Raising a lower bound a few operators at a time: H₅⁻ as a square pyramid with edges of 1.45 Å

H₅⁻, as a square pyramid (apex last) with edges of 1.45 Å. We keep all 6 electrons, in 5 localized ROHF/cc-pVDZ orbitals of the triplet. Filled in the mean field: 1 = σ(H1–H4), 2 = σ(H2–H3). Half filled: 3 = s(H1) + s(H2) − s(H3) − s(H4), 4 = s(H5). Empty: 5 = s(H1) − s(H2) + s(H3) − s(H4).

Let a_p and b_p remove an up and a down electron from orbital p, and E_pq = a_p†a_q + b_p†b_q. Then H = Σ h_pq E_pq + ½ Σ (pq|rs) (E_pq E_rs − δ_qr E_ps) is defined by these rounded integrals, with h_pq = h_qp and (pq|rs) = (qp|rs) = (rs|pq). Any others are set to zero. That can drop small repulsion integrals, apart from their mean field, which we add to h. With that and the rounding, this H is only a model of the active space. Energies are in millihartree.
h11 = −1874, h22 = −1874, h33 = −1670, h44 = −1596, h55 = −1480, h12 = −214, h14 = −63, h24 = −63
(11|11) = 468, (11|22) = 288, (11|33) = 354, (11|44) = 332, (11|55) = 390, (22|22) = 468, (22|33) = 354, (22|44) = 332, (22|55) = 390, (33|33) = 361, (33|44) = 301, (33|55) = 382, (44|44) = 460, (44|55) = 311, (55|55) = 434
(12|12) = 10, (13|13) = 68, (14|14) = 41, (15|15) = 80, (23|23) = 68, (24|24) = 41, (25|25) = 80, (34|34) = 19, (35|35) = 100, (45|45) = 13
(11|12) = 16, (11|14) = −21, (11|24) = 20, (11|35) = 88, (22|12) = 16, (22|14) = 20, (22|24) = −21, (22|35) = −88, (33|12) = 16, (33|14) = −10, (33|24) = −10, (44|12) = 32, (44|14) = 63, (44|24) = 63, (55|12) = 11, (55|14) = −16, (55|24) = −16
(12|14) = 9, (12|24) = 9, (13|15) = 70, (13|23) = 22, (13|25) = −18, (13|34) = −21, (13|45) = −15, (14|24) = 22, (14|35) = −22, (15|23) = 18, (15|25) = −20, (15|34) = −23, (15|45) = −17, (23|25) = −70, (23|34) = −21, (23|45) = 15, (24|35) = 22, (25|34) = 23, (25|45) = −17

E₀ is the lowest energy of this finite-basis H for N↑ = 4 up and N↓ = 2 down electrons. Write u_p = a_p†a_p and d_p = b_p†b_p for the occupations. ⟨H⟩ is linear in the moments, the expectation values of normal-ordered products, which make up the reduced density matrices (RDMs). As H is real, we can take the state to be real, so that a product and its adjoint have the same moment. Minimizing ⟨H⟩ over all values of the moments that meet a chosen set of necessary conditions is a semidefinite program, and gives a lower bound (the variational 2-RDM method, or bootstrap).

The N-representability conditions that we impose are:
- Sum rules: ⟨(N↑ − 4)X⟩ = ⟨(N↓ − 2)X⟩ = 0, where X is 1, a_p†a_q or b_p†b_q.
- Box bounds: a product of occupations has a moment between 0 and 1, and any other moment is within ±0.5.
- ⟨A†A⟩ ≥ 0 for each single operator A that is a product of one or two creators or annihilators.
- The square O†O has ⟨O†O⟩ ≥ 0 for every real combination O of the operators in a chosen basis, so that their moment matrix ⟨A†B⟩ is positive semidefinite. It has a block for each way of changing N↑ and N↓: a†a (with b†b and 1), a†b, b†a, aa, ba, bb, a†a†, a†b†, b†b†, a, b, a† and b†. Complete blocks give the P (pair), Q (hole pair) and G (particle–hole) conditions.

This H is small enough to diagonalize, so we do that first. To make a trial state, we take the main kets of the exact lowest state, and optimize and round their amplitudes. This trial state, which we don't normalize, gives an upper bound. In its kets, pq creates the singlet pair a_p†b_q† + a_q†b_p†, pp creates a_p†b_p†, and a lone p creates a_p†.
ψ = 200|11 33 2 4⟩ − 200|22 33 1 4⟩ − 29|11 55 2 4⟩ + 29|22 55 1 4⟩ + 28|11 22 3 5⟩ − 19|11 23 4 5⟩ − 19|13 22 4 5⟩ − 13|12 44 3 5⟩ − 11|11 44 3 5⟩ − 11|22 44 3 5⟩ + 11|33 55 1 4⟩ − 11|33 55 2 4⟩ + 10|33 55 1 2⟩ − 6|11 35 2 4⟩ − 6|22 35 1 4⟩ − 3|44 55 1 2⟩
Its energy is U ≈ −5926.855, and its correlation energy, counted from the determinant of its most occupied natural orbitals, is 41. The orbitals hold 1.50, 1.50, 1.92, 1.00 and 0.09 electrons, each rounded separately. By the gap we mean U minus the lower bound, and by a gain or loss a rise or fall of the lower bound. We also solve with complete blocks beforehand, and use that bound and E₀ to judge our progress and decide when to stop.

We start from 20 operators, and add 32 by a quick search that, after each solve, takes the candidate with the highest estimated gain per operator. That gives this basis:
Complete blocks: a†a†, a†b†, b†b†
Block a†b: a1†b2, a2†b1, a3†b3, a5†b5
Block bb: b4b1, b4b2, b5b3
The bound is then −6028.4.

At each step we look for single operators or small groups that would rule out the current minimizer, and shortlist them, mainly by cheap estimates that use ψ. We try each candidate by solving again, and keep the one that raises the bound most per operator. Those that we show or work through are picked afterwards: the winner, and a sample that favours large gains and violations. Choices are made before rounding, and ties or very near ties are broken arbitrarily. Gains, losses and computed bounds follow from the rounded gaps, so a very small gain or loss shows as zero. Moments, matrix entries, weights and other diagnostics are each rounded from unrounded values, so they can disagree in the last digits, or show as zero when small. Numbers are computed in floating point unless they are called proved. Proved bounds are rounded outwards, and the windows between them come from the printed numbers, as do percentages. By the minimizer we mean the optimal moments, taken near their analytic centre if they aren't unique.

The dual solution is a certificate: it writes ⟨H⟩ as the bound plus nonnegative terms, such as weighted squares. A term's slack is its value in ψ, so the slacks add up to the gap and show where the bound, or ψ, falls short. In a tight certificate, an operator's square can therefore have a large weight only if the operator nearly annihilates ψ. A certificate's split into squares isn't unique, so squares that we quote in different places can come from different splits. If a square averages to −v at the minimizer, forcing it up to zero should raise the bound by about kv²/2, where k is its stiffness. A new operator often gains more than that, since it allows other squares too. One extra solve gives the stiffness of every square: 1/k = gᵀ(∇²Φ)⁻¹g, where g is the gradient of that average with respect to the independent moments, and Φ = −μ Σ log det is the interior-point solver's barrier, summed over the blocks and scalar inequalities, at the central path's point with μ = gap/200.

Step 1. The gap is 101.5. We try 14 candidates, and show 8.
Slack in each block or other part of the certificate, leaving out any that rounds to zero: box bounds 1, single operators 3, a†b 4, bb 1, a†b† 65, b†b† 28.
(a) The minimizer has ⟨b1†b5†b4b3⟩ = −0.37 (0.00 in ψ; coefficient 14 in ⟨H⟩, counting every term with this moment), ⟨d1d5⟩ = 0 and ⟨d3d4⟩ = 0.06. For O = b5b1 + 0.9 b4b3,
⟨O†O⟩ = ⟨d1d5⟩ + 0.81⟨d3d4⟩ + 1.8⟨b1†b5†b4b3⟩ = 0.00 + 0.05 − 0.67 = −0.62, against 0.010 in ψ.
Adding b5b1 and b4b3 would give the enlarged matrix the lowest eigenvalue −0.34, whose eigenvector's square has stiffness 1300, which suggests a gain of 75. They gain 14.1, though neither helps alone.
(b) The minimizer has ⟨b2†b5†b4b3⟩ = 0.37 (0.00 in ψ; coefficient −14 in ⟨H⟩) and ⟨d2d5⟩ = 0. For O = b5b2 − 0.9 b4b3,
⟨O†O⟩ = ⟨d2d5⟩ + 0.81⟨d3d4⟩ − 1.8⟨b2†b5†b4b3⟩ = 0.00 + 0.05 − 0.67 = −0.62, against 0.010 in ψ.
Adding b5b2 and b4b3 would give eigenvalue −0.34 and stiffness 1300, so we expect 75. They gain 14.1, though neither helps alone.
(c) The minimizer has ⟨d5b1†b2⟩ = −0.07. For O = b4b3 + 0.7 b5b1 − 0.7 b5b2,
⟨O†O⟩ = ⟨d3d4⟩ + 0.49⟨d1d5⟩ + 0.49⟨d2d5⟩ + 1.4⟨b1†b5†b4b3⟩ − 1.4⟨b2†b5†b4b3⟩ − 0.98⟨d5b1†b2⟩ = 0.06 + 0.00 + 0.00 − 0.52 − 0.52 + 0.07 = −0.91, against 0.001 in ψ.
Adding b5b1, b5b2 and b4b3 would give eigenvalue −0.46 and stiffness 890, so we expect 94. They gain 24.2, though none of them helps alone.
Gains from other candidates: b1†b4, b2†b4 and b3†b5 → 15.4; b1†b4 and b3†b5 → 13.9; a1†b1 → 1.1; a2†b2 → 1.1; a2†b4 → 0.1.
We keep b5b1, b5b2 and b4b3. Since b5b1 takes an electron from the nearly empty orbital 5, it nearly annihilates ψ, and its square averages to only 0.010 there. The new certificate has b5b1 in the square of b5b1 + 0.76 b5b2 + 0.09 b4b3, with weight 117.

Step 2. The gap is 77.3. We try 35 candidates, and show 4.
Terms with most slack, taking at most one from each block: the square of a1†b1† + a2†b2† + 0.91 a3†b3† + 0.77 a5†b5† + … with weight 88 has 31; the square of b1†b3† + b2†b3† + 0.27 b1†b5† − 0.27 b2†b5† + … with weight 68 has 7.
The off-diagonal moments that lower the minimizer's energy most, relative to ψ, are ⟨a3†b3†b5a5⟩ = −0.24 (−0.14 in ψ; coefficient 200 in ⟨H⟩), ⟨a1†b1†b5a5⟩ = −0.13 (−0.03 in ψ; coefficient 160 in ⟨H⟩) and ⟨a2†b2†b5a5⟩ = −0.13 (−0.03 in ψ; coefficient 160 in ⟨H⟩).
Gains from some candidates: a5†a3, d1, d2 and b3†b5 → 4.6; a1†b3, a3†b1, a3†b2 and a5†b4 → 6.5; a1†b4 → 0.4; b1a2, b2a2, b3a3 and b5a5 → 8.0.
A larger group can help where its members can't. So when progress is slow, we may also add many of a block's operators at once, and repeatedly drop those that the certificate needs least. Of the groups along the way that are small enough for one step (never over 14) and keep over 15% of the gain that the pruning starts with, we take the one that gains most per operator. Blocks that are hardly violated or lack fewer than four operators are left out. A dash means that the operators added gain too little to be worth pruning, or that pruning left no such group.
block | lowest eigenvalue if complete | missing operators | gain from all | group left by pruning | its gain | per operator
a†a | −0.24 | 51 | 68.7 | a3†a5, a5†a1, a5†a2, a5†a3, d1, b1†b2, b1†b3, b1†b5, b2†b1, d2, b2†b3, b2†b5, b3†b5, b5†b3 | 24.8 | 1.8
a†b | −0.20 | 21 | 53.3 | a1†b5, a2†b5, a3†b5, a5†b1, a5†b2, a5†b3 | 22.5 | 3.8
ba | −0.16 | 25 | 37.0 | b1a1, b2a1, b1a2, b2a2, b3a3, b5a5 | 21.4 | 3.6
bb | −0.077 | 4 | 8.5 | b2b1, b3b1, b3b2 | 8.3 | 2.8
We keep a1†b5, a2†b5, a3†b5, a5†b1, a5†b2 and a5†b3.

Step 3. The gap is 54.8. We try 26 candidates, and show 10.
Terms with most slack: the square of a3†b4† − 0.81 a3†b1† − 0.81 a3†b2† − 0.4 a5†b1† + … with weight 84 has 12; the square of b1†b3† + b2†b3† + 0.32 b1†b5† − 0.32 b2†b5† + … with weight 56 has 9; the square of a3†b5 − 0.26 a5†b3 + … with weight 253 has 3.0.
(a) The minimizer has ⟨d3⟩ = 0.49 (0.95 in ψ), ⟨u3d1⟩ = 0.69 (0.49 in ψ), ⟨a1†b4†b3a5⟩ = 0.066 (0.00 in ψ; coefficient −46 in ⟨H⟩), ⟨d1⟩ = 0.69, ⟨d4⟩ = 0.07, ⟨u1d3⟩ = 0.49, ⟨u5d4⟩ = 0.04, ⟨a1†b1†b3a3⟩ = 0.01 and ⟨a3†b4†b1a5⟩ = 0.06. For O = a5†b4 + 0.9 a1†b3 + 0.8 a3†b1,
⟨O†O⟩ = [⟨d4⟩ − ⟨u5d4⟩] + 0.81[⟨d3⟩ − ⟨u1d3⟩] + 0.64[⟨d1⟩ − ⟨u3d1⟩] − 1.8⟨a1†b4†b3a5⟩ − 1.6⟨a3†b4†b1a5⟩ − 1.44⟨a1†b1†b3a3⟩ = 0.03 + 0.00 + 0.00 − 0.12 − 0.10 − 0.01 = −0.20, against 0.007 in ψ.
Adding a1†b3, a3†b1 and a5†b4 would give eigenvalue −0.12 and stiffness 1200, so we expect 8.6. They gain 12.2, and separately they gain 1.1, 0.8 and 1.2.
(b) The minimizer has ⟨d3⟩ = 0.49 (0.95 in ψ). For A = a4†b3, B = a1†b5, C = a5†b1 and D = a5†b2,
⟨A†A⟩ = ⟨d3⟩ − ⟨u4d3⟩ = 0.003
⟨A†B⟩ = −⟨a1†b3†b5a4⟩ = 0.016, ⟨B†B⟩ = ⟨d5⟩ − ⟨u1d5⟩ = 0.016
⟨A†C⟩ = −⟨a4†b1†b3a5⟩ = −0.05, ⟨B†C⟩ = −⟨a1†b1†b5a5⟩ = 0.08, ⟨C†C⟩ = ⟨d1⟩ − ⟨u5d1⟩ = 0.66
⟨A†D⟩ = −⟨a4†b2†b3a5⟩ = 0.05, ⟨B†D⟩ = −⟨a1†b2†b5a5⟩ = −0.03, ⟨C†D⟩ = ⟨b1†b2⟩ − ⟨u5b1†b2⟩ = 0.25, ⟨D†D⟩ = ⟨d2⟩ − ⟨u5d2⟩ = 0.66
So O = A − 0.8B + 0.2C − 0.2D has ⟨O†O⟩ = −0.055, against 0.0016 in ψ.
Adding a4†b3 would give eigenvalue −0.044 and stiffness 270, so we expect 0.3. It gains 0.8.
Gains from other candidates: a2†b3 → 1.1; a2†b3, a3†b2 and a5†b4 → 12.2; a2†b4 → 3.0; a3†b4 → 2.5; a4†b4 → 0.9; a4†b5 → 1.0; b4a1, b4a2 and b3a5 → 1.4; b5b4 → 1.5.
We keep a1†b3, a3†b1 and a5†b4. To see why a3†b1 and a5†b2 go together, note that a3†b1|11 23 4 5⟩ = a5†b2|22 33 1 4⟩ and a3†b1|11 35 2 4⟩ = a5†b2|22 33 1 4⟩. In ψ, |11 23 4 5⟩, |11 35 2 4⟩ and |22 33 1 4⟩ have amplitudes −19, −6 and −200, so they cancel in a3†b1 − 0.12 a5†b2. Its square averages to 0.0094 in ψ, against 0.017 for a3†b1 alone. The new certificate has a3†b1 in the square of a3†b1 + 0.94 a1†b3 − 0.48 a1†b5 − 0.17 a5†b2 + …, with weight 125, and its cross terms with a3†b1 supply 119 of the coefficient 140 of ⟨a1†b1†b5a3⟩ in ⟨H⟩.

Step 4. The gap is 42.6. We try 23 candidates, and show 8.
Slack by part: single operators 1.5, a†b 7.5, bb 2.1, a†b† 17.0, b†b† 14.5.
(a) The minimizer has ⟨a3†b2†b4a5⟩ = −0.15 (0.00 in ψ; coefficient 44 in ⟨H⟩) and ⟨a3†b1†b4a5⟩ = 0.11 (0.00 in ψ; coefficient −44 in ⟨H⟩). For A = a3†b4, B = a5†b2 and C = a5†b1,
⟨A†A⟩ = ⟨d4⟩ − ⟨u3d4⟩ = 0.022
⟨A†B⟩ = −⟨a3†b2†b4a5⟩ = 0.15, ⟨B†B⟩ = ⟨d2⟩ − ⟨u5d2⟩ = 0.67
⟨A†C⟩ = −⟨a3†b1†b4a5⟩ = −0.11, ⟨B†C⟩ = ⟨b1†b2⟩ − ⟨u5b1†b2⟩ = 0.23, ⟨C†C⟩ = ⟨d1⟩ − ⟨u5d1⟩ = 0.67
So O = A − 0.3B + 0.2C has ⟨O†O⟩ = −0.053, against 0.0047 in ψ.
Adding a3†b4 would give eigenvalue −0.073 and stiffness 510, so we expect 1.4. It gains 2.8.
(b) The minimizer has ⟨d3⟩ = 0.49 (0.95 in ψ), ⟨d4⟩ = 0.06, ⟨u2d3⟩ = 0.49, ⟨u5d4⟩ = 0.05 and ⟨a2†b4†b3a5⟩ = −0.063. For O = a2†b3 − a5†b4,
⟨O†O⟩ = [⟨d3⟩ − ⟨u2d3⟩] + [⟨d4⟩ − ⟨u5d4⟩] + 2⟨a2†b4†b3a5⟩ = 0.000 + 0.010 − 0.126 = −0.116, against 0.001 in ψ.
Adding a2†b3 would give eigenvalue −0.072 and stiffness 600, so we expect 1.6. It gains 2.9.
Gains from other candidates: a3†a5, b4†b2 and b5†b3 → 1.3; a3†b2 → 1.2; a4†b4 → 0.7; b2a2, b4a2 and b3a5 → 0.5; b3b1 → 0.5; b5b4 → 0.9.
We keep a2†b3.

Step 5. The gap is 39.7. We try 21 candidates, and show 11.
Terms with most slack: the square of b2†b3† + b1†b3† − 0.31 b2†b5† + 0.31 b1†b5† + … with weight 59 has 9; the square of a3†b1† − 0.8 a3†b2† − 0.58 a2†b3† + 0.57 a2†b5† + … with weight 64 has 6; the square of a3†b5 + 0.87 a5†b5 − 0.53 a3†b3 + 0.47 a2†b1 + … with weight 123 has 3.1.
(a) The minimizer has ⟨d5b2†b4⟩ = 0.069 (0.00 in ψ; coefficient 2 in ⟨H⟩), ⟨d2d5⟩ = 0.01 and ⟨d4d5⟩ = 0. For O = b5b4 − 0.9 b5b2,
⟨O†O⟩ = ⟨d4d5⟩ + 0.81⟨d2d5⟩ − 1.8⟨d5b2†b4⟩ = 0.000 + 0.008 − 0.124 = −0.116, against 0.007 in ψ.
Adding b5b4 would give eigenvalue −0.087 and stiffness 280, so we expect 1.1. It gains 1.1.
(b) The minimizer has ⟨a3†b2†b4a5⟩ = −0.17 (0.00 in ψ; coefficient 44 in ⟨H⟩) and ⟨a3†b1†b4a5⟩ = 0.12 (0.00 in ψ; coefficient −44 in ⟨H⟩). For A = a3†b4, B = a5†b1 and C = a5†b2,
⟨A†A⟩ = ⟨d4⟩ − ⟨u3d4⟩ = 0.03
⟨A†B⟩ = −⟨a3†b1†b4a5⟩ = −0.12, ⟨B†B⟩ = ⟨d1⟩ − ⟨u5d1⟩ = 0.57
⟨A†C⟩ = −⟨a3†b2†b4a5⟩ = 0.17, ⟨B†C⟩ = ⟨b1†b2⟩ − ⟨u5b1†b2⟩ = 0.33, ⟨C†C⟩ = ⟨d2⟩ − ⟨u5d2⟩ = 0.58
So O = A + 0.4B − 0.4C has ⟨O†O⟩ = −0.12, against less than 0.001 in ψ.
Adding a3†b4 would give eigenvalue −0.11 and stiffness 340, so we expect 2.1. It gains 3.8.
(c) The minimizer has ⟨a4†b5†b4a5⟩ = −0.14 (0.00 in ψ; coefficient 26 in ⟨H⟩), ⟨u4d5⟩ = 0.06 and ⟨u5d4⟩ = 0.06. For O = b5a4 + b4a5,
⟨O†O⟩ = ⟨u4d5⟩ + ⟨u5d4⟩ + 2⟨a4†b5†b4a5⟩ = 0.060 + 0.060 − 0.280 = −0.160, against 0.030 in ψ.
Adding b5a4 and b4a5 would give eigenvalue −0.081 and stiffness 53, so we expect 0.2. They gain 0.4.
Gains from other candidates: a3†a5, b4†b1 and b4†b2 → 1.5; a3†a5, b4†b2 and b5†b3 → 1.7; a4†a5 and b4†b5 → 0.6; a2†b4 → 1.1; a3†b2 → 3.5; a4†b1 → 1.7; a4†b4 → 0.9; a4†b5 → 2.1.
We keep a3†b4. Since a3†b4 puts an electron into the nearly full orbital 3, it nearly annihilates ψ, and its square averages to only 0.0001 there. The new certificate has a3†b4 in the square of a1†b5 − 0.9 a2†b5 − 0.36 a3†b4 + 0.29 a5†b2 + …, with weight 102, and its cross terms with a3†b4 supply 21 of the coefficient 44 of ⟨a3†b2†b4a5⟩ in ⟨H⟩.

Step 6. The gap is 35.9. We try 20 candidates, and show 9.
Off the diagonal, the energy is lowered most by ⟨u4b1†b2⟩ = 0.30 (0.47 in ψ; coefficient 64 in ⟨H⟩), ⟨b1†b2†b5b3⟩ = 0.13 (0.01 in ψ; coefficient −72 in ⟨H⟩), ⟨a2†b2†b3a5⟩ = 0.04 (0.00 in ψ; coefficient −140 in ⟨H⟩) and ⟨a2†b2†b5a5⟩ = −0.061 (−0.026 in ψ; coefficient 160 in ⟨H⟩).
add | lowest eigenvector of the enlarged matrix | eigenvalue −v | eigenvector's square in ψ | k | kv²/2 | gain
a4†a5, b1†b5, b4†b5 | 0.7 b4†b5 + 0.6 a4†a5 + 0.3 b1†b5 | −0.13 | 0.018 | 120 | 1.0 | 1.1
d1, d2, b3†b5 | 0.9 b3†b5 − 0.2 d2 + 0.2 d1 | −0.048 | 0.071 | 2000 | 2.3 | 0.3
a1†b1 | 0.7 a1†b1 + 0.6 a3†b3 − 0.2 a5†b5 + 0.2 a3†b5 + … | −0.013 | 0.0026 | 7500 | 0.6 | 1.3
a1†b4 | 0.8 a1†b4 − 0.5 a3†b5 − 0.3 a5†b5 + 0.2 a5†b3 + … | −0.025 | 0.0075 | 630 | 0.2 | 0.9
a4†b2 | 0.7 a4†b2 + 0.5 a3†b5 − 0.5 a3†b3 − 0.2 a5†b3 + … | −0.027 | 0.0065 | 610 | 0.2 | 0.7
a4†b3 | 0.7 a4†b3 + 0.4 a2†b5 − 0.4 a1†b5 + 0.2 a3†b4 + … | −0.048 | 0.0002 | 1100 | 1.3 | 2.2
a4†b4 | 0.7 a5†b5 − 0.7 a4†b4 + … | −0.14 | <0.001 | 140 | 1.4 | 1.3
b2b1 | 0.8 b5b3 + 0.5 b4b1 − 0.2 b2b1 − 0.06 b4b2 | −0.013 | 0.0012 | 1900 | 0.2 | 0.3
b5b4 | 0.7 b5b4 − 0.6 b5b1 − 0.4 b5b2 + … | −0.11 | 0.008 | 280 | 1.7 | 1.4
We keep a4†b3.

Step 7. The gap is 33.7. We try 20 candidates, and show 10.
add | eigenvector | −v | in ψ | k | kv²/2 | gain
a5†a3, d2, b3†b5 | b3†b5 − 0.2 d2 + 0.2 a5†a3 | −0.038 | 0.013 | 790 | 0.6 | 0.1
d1, d2, b3†b5 | 0.9 b3†b5 − 0.2 d2 + 0.2 d1 | −0.049 | 0.073 | 2000 | 2.4 | 0.7
a1†b1 | 0.7 a1†b1 + 0.6 a3†b3 − 0.2 a5†b5 + 0.2 a3†b5 + … | −0.015 | 0.0030 | 7900 | 0.9 | 1.7
a3†b2 | 0.8 a3†b2 − 0.4 a4†b3 + 0.3 a2†b3 − 0.3 a3†b1 + … | −0.029 | 0.0030 | 1800 | 0.8 | 1.9
a4†b2 | 0.7 a4†b2 − 0.7 a3†b3 − 0.1 a5†b5 + 0.09 a1†b2 + … | −0.016 | 0.0023 | 960 | 0.1 | 0.5
a4†b4 | 0.7 a5†b5 − 0.7 a4†b4 + 0.09 a1†b2 + 0.07 a2†b1 + … | −0.033 | 0.0009 | 110 | 0.1 | 0.2
a4†b5 | 0.7 a4†b5 − 0.6 a5†b4 + 0.2 a5†b2 − 0.09 a3†b1 + … | −0.063 | 0.0017 | 340 | 0.7 | 1.5
b4a4, b5a5 | 0.7 b5a5 + 0.7 b4a4 | −0.0062 | 0.016 | 400 | <0.1 | 0.0
b3b1 | 0.7 b5b1 − 0.6 b5b2 + 0.4 b3b1 − 0.1 b4b3 | −0.053 | 0.053 | 490 | 0.7 | 0.9
b5b4 | 0.7 b5b4 − 0.6 b5b1 − 0.4 b5b2 + … | −0.12 | 0.008 | 270 | 1.9 | 1.6
We keep a3†b2. Note that a3†b2|13 22 4 5⟩ = −a5†b2|22 33 1 4⟩ and a3†b2|22 35 1 4⟩ = −a5†b2|22 33 1 4⟩. In ψ, |13 22 4 5⟩, |22 35 1 4⟩ and |22 33 1 4⟩ have amplitudes −19, −6 and −200, so they cancel in a3†b2 + 0.12 a5†b2. Its square averages to 0.010 in ψ, against 0.017 for a3†b2 alone. The new certificate has a3†b2 in the square of a2†b3 + 0.89 a3†b2 − 0.48 a4†b3 − 0.26 a5†b4 + 0.18 a5†b2 + …, with weight 72, and its cross terms with a3†b2 supply 33 of the coefficient 44 of ⟨a3†b4†b2a5⟩ in ⟨H⟩.

Step 8. The gap is 31.8. We try 18 candidates, and show 6.
Gains from some candidates: d1, d2 and b3†b5 → 0.3; a4†b2 → 0.7; a4†b5 → 0.9; b3b1 → 0.6; b3b2 → 0.6; b5b4 → 1.4.
We again try pruning whole blocks.
block | lowest eigenvalue if complete | missing operators | gain from all | group left by pruning | its gain | per operator
a†a | −0.12 | 51 | 28.5 | a1†a5, a3†a5, d1, b1†b3, d2, b2†b3, b2†b5, b3†b1, b3†b5, b5†b1, b5†b2, b5†b3 | 10.7 | 0.89
a†b | −0.052 | 8 | 7.8 | a1†b1, a2†b2, a4†b5 | 4.3 | 1.4
ba | −0.028 | 25 | 0.6 | – | – | –
bb | −0.11 | 4 | 8.5 | b2b1, b3b1, b3b2, b5b4 | 8.5 | 2.1
We keep b2b1, b3b1, b3b2 and b5b4.

Step 9. The gap is 23.32. We try 13 candidates, and show 10.
Terms with most slack: the square of b5b1 − b5b2 + 0.23 b3b1 + 0.23 b3b2 + … with weight 80 has 6; the square of a5†b5 − 0.55 a3†b3 + 0.33 a1†b2 + 0.33 a2†b1 with weight 188 has 3.0; the square of a3†b1† + a3†b2† + 0.25 a5†b1† − 0.25 a5†b2† + … with weight 136 has 2.1.
Off the diagonal, the energy is lowered most by ⟨u4b1†b2⟩ = 0.25 (0.47 in ψ; coefficient 64 in ⟨H⟩), ⟨a1†b1†b3a5⟩ = −0.05 (0.00 in ψ; coefficient 140 in ⟨H⟩) and ⟨a2†b2†b3a5⟩ = 0.05 (0.00 in ψ; coefficient −140 in ⟨H⟩).
add | eigenvector | −v | in ψ | k | kv²/2 | gain
a4†a5, b5†b4 | 0.7 a4†a5 + 0.7 b5†b4 | −0.061 | 0.0086 | 370 | 0.69 | 0.83
a1†b4 | 0.8 a1†b4 − 0.4 a5†b5 − 0.3 a3†b5 + 0.2 a5†b3 + … | −0.021 | 0.0069 | 400 | 0.09 | 0.93
a2†b2 | 0.7 a2†b2 + 0.6 a3†b3 − 0.3 a5†b5 − 0.2 a3†b5 + … | −0.011 | 0.0032 | 13000 | 0.79 | 1.44
a2†b4 | 0.8 a2†b4 − 0.4 a5†b5 + 0.3 a3†b5 − 0.2 a5†b3 + … | −0.021 | 0.0069 | 400 | 0.09 | 0.93
a4†b1 | 0.6 a4†b1 − 0.6 a3†b3 − 0.5 a3†b5 + 0.2 a2†b1 + … | −0.010 | 0.0018 | 2700 | 0.14 | 0.58
a4†b2 | 0.6 a4†b2 − 0.6 a3†b3 + 0.5 a3†b5 + 0.2 a1†b2 + … | −0.010 | 0.0018 | 2700 | 0.14 | 0.58
a4†b4 | 0.7 a4†b4 − 0.7 a5†b5 − 0.03 a1†b2 − 0.03 a2†b1 + … | −0.051 | 0.0004 | 150 | 0.20 | 0.29
a4†b5 | 0.7 a4†b5 − 0.7 a5†b4 + 0.06 a5†b1 + 0.06 a5†b2 + … | −0.078 | 0.0017 | 370 | 1.1 | 1.84
b3a3, b4a4, b5a5 | 0.7 b4a4 + 0.7 b5a5 + 0.1 b3a3 | −0.053 | 0.0057 | 420 | 0.59 | 0.65
b4a4, b5a5 | 0.8 b4a4 + 0.6 b5a5 | −0.047 | 0.014 | 400 | 0.44 | 0.52
We keep a4†b5. Note that a4†b5|33 55 1 2⟩ = −a5†b1|11 33 2 4⟩. These kets have amplitudes 10 and 200 in ψ, so they cancel in a4†b5 + 0.05 a5†b1. Its square averages to 0.000001 in ψ, against 0.0012 for a4†b5 alone. The new certificate has a4†b5 in the square of a4†b5 − 0.16 a1†b5 − 0.16 a2†b5 − 0.04 a5†b4 + 0.03 a5†b1 + …, with weight 266, and its cross terms with a4†b5 supply 22 of the coefficient 26 of ⟨a4†b4†b5a5⟩ in ⟨H⟩.

Step 10. The gap is 21.48. We try 13 candidates, and show 6.
Slack by part: single operators 0.1, a†b 3.8, bb 9.9, a†b† 7.7.
(a) The minimizer has ⟨d3⟩ = 0.561 (0.95 in ψ), ⟨d1⟩ = 0.689, ⟨u1d1⟩ = 0.684, ⟨u3d3⟩ = 0.560 and ⟨a1†b3†b1a3⟩ = 0.010. For O = a3†b3 + 0.8 a1†b1,
⟨O†O⟩ = [⟨d3⟩ − ⟨u3d3⟩] + 0.64[⟨d1⟩ − ⟨u1d1⟩] − 1.6⟨a1†b3†b1a3⟩ = 0.0010 + 0.0032 − 0.0160 = −0.0118, against 0.010 in ψ.
Adding a1†b1 would give eigenvalue −0.011 and stiffness 12000, so we expect 0.73. It gains 1.28.
(b) The minimizer has ⟨d2⟩ = 0.689, ⟨u2d2⟩ = 0.684 and ⟨a2†b3†b2a3⟩ = 0.010. For O = a3†b3 + 0.8 a2†b2,
⟨O†O⟩ = [⟨d3⟩ − ⟨u3d3⟩] + 0.64[⟨d2⟩ − ⟨u2d2⟩] − 1.6⟨a2†b3†b2a3⟩ = 0.0010 + 0.0032 − 0.0160 = −0.0118, against 0.010 in ψ.
Adding a2†b2 would give eigenvalue −0.011 and stiffness 12000, so we expect 0.73. It gains 1.28.
(c) The minimizer has ⟨u1d3⟩ = 0.55 (0.95 in ψ), ⟨u2d3⟩ = 0.55 (0.95 in ψ), ⟨a1†b3†b4a5⟩ = 0.087 (0.056 in ψ; coefficient −46 in ⟨H⟩), ⟨u5d4⟩ = 0.015, ⟨d3a1†a2⟩ = 0.01 and ⟨a2†b3†b4a5⟩ = −0.087. For O = b4a5 − 0.2 b3a1 + 0.2 b3a2,
⟨O†O⟩ = ⟨u5d4⟩ + 0.04⟨u1d3⟩ + 0.04⟨u2d3⟩ − 0.4⟨a1†b3†b4a5⟩ + 0.4⟨a2†b3†b4a5⟩ − 0.08⟨d3a1†a2⟩ = 0.0150 + 0.0220 + 0.0220 − 0.0348 − 0.0348 − 0.0008 = −0.0114, against 0.038 in ψ.
Adding b3a1, b3a2 and b4a5 would give eigenvalue −0.012 and stiffness 1200, so we expect 0.09. They gain 0.11.
Gains from other candidates: a1†b4 → 0.83; a2†b4 → 0.83; a4†b2 → 0.44.
We keep a1†b1, which flips the spin in σ(H1–H4).

Step 11. The gap is 20.20. We try 13 candidates, and show 7.
(a) The minimizer has ⟨u4d2⟩ = 0.70 (0.50 in ψ). For A = a3†b5, B = a4†b2 and C = a5†b3,
⟨A†A⟩ = ⟨d5⟩ − ⟨u3d5⟩ = 0.0185
⟨A†B⟩ = −⟨a3†b2†b5a4⟩ = 0.0005, ⟨B†B⟩ = ⟨d2⟩ − ⟨u4d2⟩ = 0.004
⟨A†C⟩ = −⟨a3†b3†b5a5⟩ = 0.095, ⟨B†C⟩ = −⟨a4†b3†b2a5⟩ = 0.032, ⟨C†C⟩ = ⟨d3⟩ − ⟨u5d3⟩ = 0.49
So O = A + 0.9B − 0.2C has ⟨O†O⟩ = −0.0073, against 0.0039 in ψ.
Adding a4†b2 would give eigenvalue −0.0082 and stiffness 2900, so we expect 0.10. It gains 0.39.
(b) The minimizer has ⟨u2d3⟩ = 0.51 (0.95 in ψ), ⟨a2†b3†b4a5⟩ = −0.082 (−0.056 in ψ; coefficient 46 in ⟨H⟩), ⟨u1d3⟩ = 0.51, ⟨u5d4⟩ = 0.011, ⟨d3a1†a2⟩ = 0.01 and ⟨a1†b3†b4a5⟩ = 0.076. For O = b4a5 + 0.2 b3a2 − 0.1 b3a1,
⟨O†O⟩ = ⟨u5d4⟩ + 0.04⟨u2d3⟩ + 0.01⟨u1d3⟩ + 0.4⟨a2†b3†b4a5⟩ − 0.2⟨a1†b3†b4a5⟩ − 0.04⟨d3a1†a2⟩ = 0.0110 + 0.0204 + 0.0051 − 0.0328 − 0.0152 − 0.0004 = −0.0119, against 0.021 in ψ.
Adding b3a1, b3a2 and b4a5 would give eigenvalue −0.014 and stiffness 1100, so we expect 0.11. They gain 0.12.
(c) The minimizer has ⟨d3⟩ = 0.52 (0.95 in ψ), ⟨u1d4⟩ = 0.011 (0.003 in ψ), ⟨d4⟩ = 0.011 and ⟨u5d3⟩ = 0.02. For O = a1†b4 + 0.2 a5†b3,
⟨O†O⟩ = [⟨d4⟩ − ⟨u1d4⟩] + 0.04[⟨d3⟩ − ⟨u5d3⟩] − 0.4⟨a1†b3†b4a5⟩ = 0.0000 + 0.0200 − 0.0304 = −0.0104, against 0.018 in ψ.
Adding a1†b4 would give eigenvalue −0.020 and stiffness 1200, so we expect 0.24. It gains 0.95.
Gains from other candidates: a2†b2 → 0.92; a2†b4 → 0.86; a4†b4 → 0.06; b3a2 and b4a5 → 0.01.
We keep a1†b4, which moves an electron from s(H5) to σ(H1–H4) and flips its spin. Note that a1†b4|12 44 3 5⟩ = a5†b3|11 33 2 4⟩. These kets have amplitudes −13 and 200 in ψ, so they cancel in a1†b4 + 0.065 a5†b3. Its square averages to 0.000047 in ψ, against 0.0034 for a1†b4 alone. The new certificate has a1†b4 in the square of a1†b4 − 0.43 a1†b1 + 0.1 a5†b3 − 0.1 a2†b1 + …, with weight 122, and its cross terms with a1†b4 supply −24 of the coefficient −46 of ⟨a1†b3†b4a5⟩ in ⟨H⟩.

Step 12. The gap is 19.25. We try 12 candidates.
As a check, we then solve for each operator not yet in block a†b, with these gains: a2†b2 → 1.09; a2†b4 → 0.83; a4†b1 → 0.49; a4†b2 → 0.76; a4†b4 → 0.28.
The best of these is also the best of our candidates. We keep a2†b2, which flips the spin in σ(H2–H3). The new certificate has a2†b2 in the square of a2†b2 + 0.93 a3†b3 − 0.67 a5†b5 − 0.13 a2†b1 + …, with weight 71, and its cross terms with a2†b2 supply 18 of the coefficient 32 of ⟨u2b1†b2⟩ in ⟨H⟩.

Step 13. The gap is 18.16. We try 12 candidates, and show 7.
(a) The minimizer has ⟨a2†b5†b4a5⟩ = 0.013 (0.000 in ψ; coefficient −34 in ⟨H⟩), ⟨u5d5⟩ = 0.046 (0.024 in ψ), ⟨u2d4⟩ = 0.012 (0.003 in ψ), ⟨d4⟩ = 0.012 and ⟨d5⟩ = 0.046. For O = a2†b4 + a5†b5,
⟨O†O⟩ = [⟨d4⟩ − ⟨u2d4⟩] + [⟨d5⟩ − ⟨u5d5⟩] − 2⟨a2†b5†b4a5⟩ = 0.000 + 0.000 − 0.026 = −0.026, against 0.0045 in ψ.
Adding a2†b4 would give eigenvalue −0.019 and stiffness 820, so we expect 0.15. It gains 0.82.
(b) The minimizer has ⟨a4†b5†b4a5⟩ = −0.048 (0.00 in ψ; coefficient 26 in ⟨H⟩), ⟨u2d3⟩ = 0.64, ⟨u4d5⟩ = 0.05, ⟨u5d4⟩ = 0.012, ⟨a2†b3†b5a4⟩ = 0.00 and ⟨a2†b3†b4a5⟩ = −0.07. For O = b4a5 + 0.7 b5a4 + 0.1 b3a2,
⟨O†O⟩ = ⟨u5d4⟩ + 0.49⟨u4d5⟩ + 0.01⟨u2d3⟩ + 1.4⟨a4†b5†b4a5⟩ + 0.2⟨a2†b3†b4a5⟩ + 0.14⟨a2†b3†b5a4⟩ = 0.012 + 0.025 + 0.006 − 0.067 − 0.014 + 0.000 = −0.038, against 0.017 in ψ.
Adding b3a2, b5a4 and b4a5 would give eigenvalue −0.027 and stiffness 280, so we expect 0.10. They gain 0.19.
Gains from other candidates: a4†a5 and b4†b5 → 0.12; a4†b1 → 0.77; a4†b4 → 0.34; b3a1, b5a4 and b4a5 → 0.11; b5a4 and b4a5 → 0.08.
We keep a2†b4, which moves an electron from s(H5) to σ(H2–H3) and flips its spin.

Step 14. The gap is 17.34. We try 12 candidates, and show 9.
Terms with most slack: the square of b5b1 − b5b2 + 0.22 b3b1 + 0.22 b3b2 + … with weight 81 has 5.6; the square of a3†b1† + a3†b2† − 0.35 a4†b3† − 0.33 a1†b3† + … with weight 65 has 1.8; the square of a3†b5 − 0.22 a5†b3 + 0.09 a1†b1 − 0.09 a2†b2 + … with weight 291 has 1.3.
Off the diagonal, the energy is lowered most by ⟨u4b1†b2⟩ = 0.33 (0.47 in ψ; coefficient 64 in ⟨H⟩), ⟨u1b1†b2⟩ = 0.34 (0.47 in ψ; coefficient 32 in ⟨H⟩), ⟨u2b1†b2⟩ = 0.34 (0.47 in ψ; coefficient 32 in ⟨H⟩) and ⟨a1†b1†b3a5⟩ = −0.031 (−0.001 in ψ; coefficient 140 in ⟨H⟩).
add | eigenvector | −v | in ψ | k | kv²/2 | gain
a3†a5, d1, b5†b3 | a3†a5 + 0.2 b5†b3 + 0.1 d1 | −0.0063 | 0.015 | 5200 | 0.10 | 0.05
a4†a3, b1†b3, b2†b3 | 0.7 a4†a3 + 0.5 b1†b3 + 0.5 b2†b3 | −0.0056 | 0.0027 | 6200 | 0.10 | 0.06
a4†a5, b1†b3, b4†b5 | 0.8 a4†a5 + 0.6 b4†b5 − 0.1 b1†b3 | −0.043 | 0.0091 | 360 | 0.33 | 0.51
a4†a5, b2†b3, b4†b5 | 0.8 a4†a5 + 0.6 b4†b5 + 0.1 b2†b3 | −0.043 | 0.0091 | 360 | 0.33 | 0.51
a4†a5, b4†b5 | 0.8 a4†a5 + 0.6 b4†b5 | −0.038 | 0.016 | 370 | 0.27 | 0.40
a4†b1 | 0.7 a4†b1 − 0.5 a3†b5 − 0.4 a3†b3 + 0.2 a5†b3 + … | −0.015 | 0.0017 | 5300 | 0.60 | 1.15
a4†b2 | 0.7 a4†b2 + 0.5 a3†b5 − 0.4 a3†b3 − 0.2 a5†b3 + … | −0.015 | 0.0017 | 5300 | 0.60 | 1.15
a4†b4 | 0.7 a5†b5 − 0.7 a4†b4 + … | −0.060 | 0.0005 | 340 | 0.61 | 0.73
b5a4, b4a5 | 0.8 b4a5 + 0.6 b5a4 | −0.035 | 0.013 | 330 | 0.20 | 0.27
We keep a4†b1, which moves an electron from σ(H1–H4) to s(H5) and flips its spin. The operator a4†b1 + 1.1 a2†b1 puts an electron into the combination of orbitals φ4 + 1.1φ2 (where φ_p is orbital p), which already holds 1.00 up electrons. So its square averages to only 0.0023 in ψ, against 0.0092 for a4†b1 alone. The new certificate has a4†b1 in the square of a3†b5 − 0.6 a4†b1 − 0.44 a1†b1 − 0.36 a2†b1 + …, with weight 175.

Step 15. The gap is 16.19. We try 10 candidates, and show 4.
Gains from some candidates: a1†a5, b1†b3, b2†b5 and b3†b1 → 0.32; a3†a5, d1, d2 and b5†b3 → 0.31; a4†b2 → 0.06; a4†b4 → 0.07.
We again try pruning whole blocks.
block | lowest eigenvalue if complete | missing operators | gain from all | group left by pruning | its gain | per operator
a†a | −0.072 | 51 | 14.13 | a1†a5, a3†a5, d1, b1†b3, d2, b2†b3, b2†b5, b3†b1, b3†b2, b3†b5, b5†b1, b5†b2, b5†b3 | 7.50 | 0.58
ba | −0.0055 | 25 | 0.02 | – | – | –
We keep a1†a5, a3†a5, d1, b1†b3, d2, b2†b3, b2†b5, b3†b1, b3†b2, b3†b5, b5†b1, b5†b2 and b5†b3.

With 39 operators added, the bound is −5935.55 and the gap is 8.69. We stop here to keep the program small.

To judge what completing one block would gain, we can add up kv²/2 over the negative eigenvectors that it would have at the last minimizer:
block | lowest eigenvalue | Σ kv²/2 | gain
a†a | −0.025 | 2.6 | 6.63
a†b | −0.0032 | 0.02 | 0.14
b†a | 0.0025 | 0 | 0.00
aa | 0.047 | 0 | 0.00
ba | −0.00014 | <0.01 | 0.00
Completing every block, which gives all of P, Q and G, would leave a gap of 1.949. Adding the T1 and T2 conditions as well, ⟨O†O + OO†⟩ ≥ 0 for every cubic O, would leave 0.275.

To see which of the first 14 choices still matter, we take each out of the final basis in turn:
operators | gain when added | loss if removed now
b5b1, b5b2, b4b3 | 24.2 | 13.84
a1†b5, a2†b5, a3†b5, a5†b1, a5†b2, a5†b3 | 22.5 | 26.4
a1†b3, a3†b1, a5†b4 | 12.2 | 9.09
a2†b3 | 2.9 | 1.56
a3†b4 | 3.8 | 3.00
a4†b3 | 2.2 | 0.91
a3†b2 | 1.9 | 1.18
b2b1, b3b1, b3b2, b5b4 | 8.5 | 4.97
a4†b5 | 1.84 | 1.13
a1†b1 | 1.28 | 0.57
a1†b4 | 0.95 | 1.90
a2†b2 | 1.09 | 1.42
a2†b4 | 0.82 | 1.01
a4†b1 | 1.15 | 0.77

The sum-of-squares certificate for the conditions that we chose, rounded to rational numbers and verified in exact arithmetic, proves E₀ ≥ −5935.55. These are some of its main squares:
weight | operator | slack
281 | a3†b5 − 0.26 a4†b1 − 0.23 a1†b1 − 0.2 a2†b1 + … | 0.2
228 | a1†a5 − 0.38 b2†b5 + 0.35 b1†b3 + 0.24 b2†b3 + … | 0.9
171 | a3†b2† + 0.82 a2†b3† − 0.61 a2†b5† + 0.44 a3†b1† + … | 0.1
121 | a3†b1† − 0.87 a4†b5† + 0.6 a1†b3† + 0.38 a5†b1† + … | 0.3
84 | a5†b2† + 0.98 a5†b1† − 0.4 a1†b3† + 0.16 a4†b5† + … | 0.2
19 | b3b1 − 0.9 b3b2 + 0.84 b5b1 − 0.13 b4b3 | 1.2

With the trial state, we have proved −5935.55 ≤ E₀ ≤ −5926.85, a window of 8.70, or 21% of ψ's correlation energy. Our earlier diagonalization gave E₀ ≈ −5927.13, so the lower bound is off by 8.42 and the upper by 0.28.